Inner projections for two electrons in a one-dimensional trap, with screened Coulomb repulsion

Two electrons in ℝ have H = ½(p₁² + p₂² + r₁² + r₂²) + V in oscillator units, with V = 5/(4r + r³) at distance r. E is the second level with odd relative parity (a triplet) and an unexcited centre of mass.

Bounds are rounded outwards (lower ones down, upper ones up). Gaps come from the printed numbers.

Write the state as f(r) times the free r exp(−r²/4). On f, H = 2 + K + V, and means ⟨…⟩ have the weight r² exp(−r²/2). Here Krᵏ = k rᵏ − k(k + 1) rᵏ⁻², so Kr = −2/r + r, Kr² = −6 + 2r² and Kr³ = −12r + 3r³. Its levels are 0, 2, 4, 6, … ⟨Krᵏ⟩ = 0 and ⟨r⟩ = μ = 2√(2/π) ≈ 1.595769 give ⟨r⁻¹⟩ = (1/2)μ, ⟨r²⟩ = 3, ⟨r³⟩ = 4μ, ⟨r⁴⟩ = 15, ⟨r⁵⟩ = 24μ, ⟨r⁶⟩ = 105, ⟨r⁷⟩ = 192μ, ⟨r⁸⟩ = 945 and ⟨r⁹⟩ = 1920μ.

Schwarz's inequality gives V ≥ |g⟩⟨g|/⟨g²/V⟩ for any g. Choosing g = (K − ε)f makes this weaker repulsion solvable: it lifts as many of K's levels above ε as the quadratic form G = ⟨fg⟩ + ⟨g²/V⟩ has negative directions. Try f = 1 − (1/3)r², with Kf = 2 − (2/3)r² and 1/V = (4r + r³)/5:
⟨f²⟩ = ⟨1 − (2/3)r² + (1/9)r⁴⟩ = 1 − 2 + 5/3 = 2/3
⟨(4r + r³)f²⟩ = ⟨4r − (5/3)r³ − (2/9)r⁵ + (1/9)r⁷⟩ = 4μ − (20/3)μ − (16/3)μ + (64/3)μ = (40/3)μ.
So G ≈ 4.2554(ε − 2)² − 0.66667(ε − 2), negative from 2.000 to 2.157. Hence E − 2 ≥ 2.156.

At ε = 2.515, one of two levels must be lifted:
f = 1 + 0.852r − 0.489r² − 0.0986r³
g = −1.704/r + 0.419 − 0.10758r + 0.251835r² − 0.047821r³
⟨fg⟩ ≈ ⟨−1.704/r − 1.032808 + 1.082664r + 0.1233002r² + 0.1780356r³ − 0.1532834r⁴ − 0.001446462r⁵ + 0.004715151r⁶⟩ ≈ −1.01796
⟨g²/V⟩ ≈ ⟨2.322893/r − 1.142362 + 1.014478r − 1.044315r² + 0.4169069r³ − 0.2650882r⁴ + 0.1360851r⁵ − 0.03812057r⁶ + 0.01657149r⁷ − 0.004817201r⁸ + 0.0004573696r⁹⟩ ≈ 1.01735.
G ≈ −0.00061 < 0, so E − 2 ≥ 2.515. Bazley's projection on 2, 3, 4, 8 and 16 of K's eigenfunctions gives 2.231, 2.364, 2.425, 2.489 and 2.506.

Building f from the first n of 1, r, r², …, with Rayleigh–Ritz in the same, encloses E − 2. Gaps are relative to V's shift of this level, about 0.519.
n | lower | upper | gap | time
3 | 2.41 | 2.54 | 25% | 10 ms
4 | 2.5152 | 2.5187 | 0.67% | 10 ms
6 | 2.5185390 | 2.5185438 | 0.00092% | 20 ms
8 | 2.5185419 | 2.5185437 | 0.00035% | 30 ms
12 | 2.5185436002 | 2.5185436038 | 6.9×10⁻⁷% | 60 ms
So 4.5185436002 ≤ E ≤ 4.5185436038.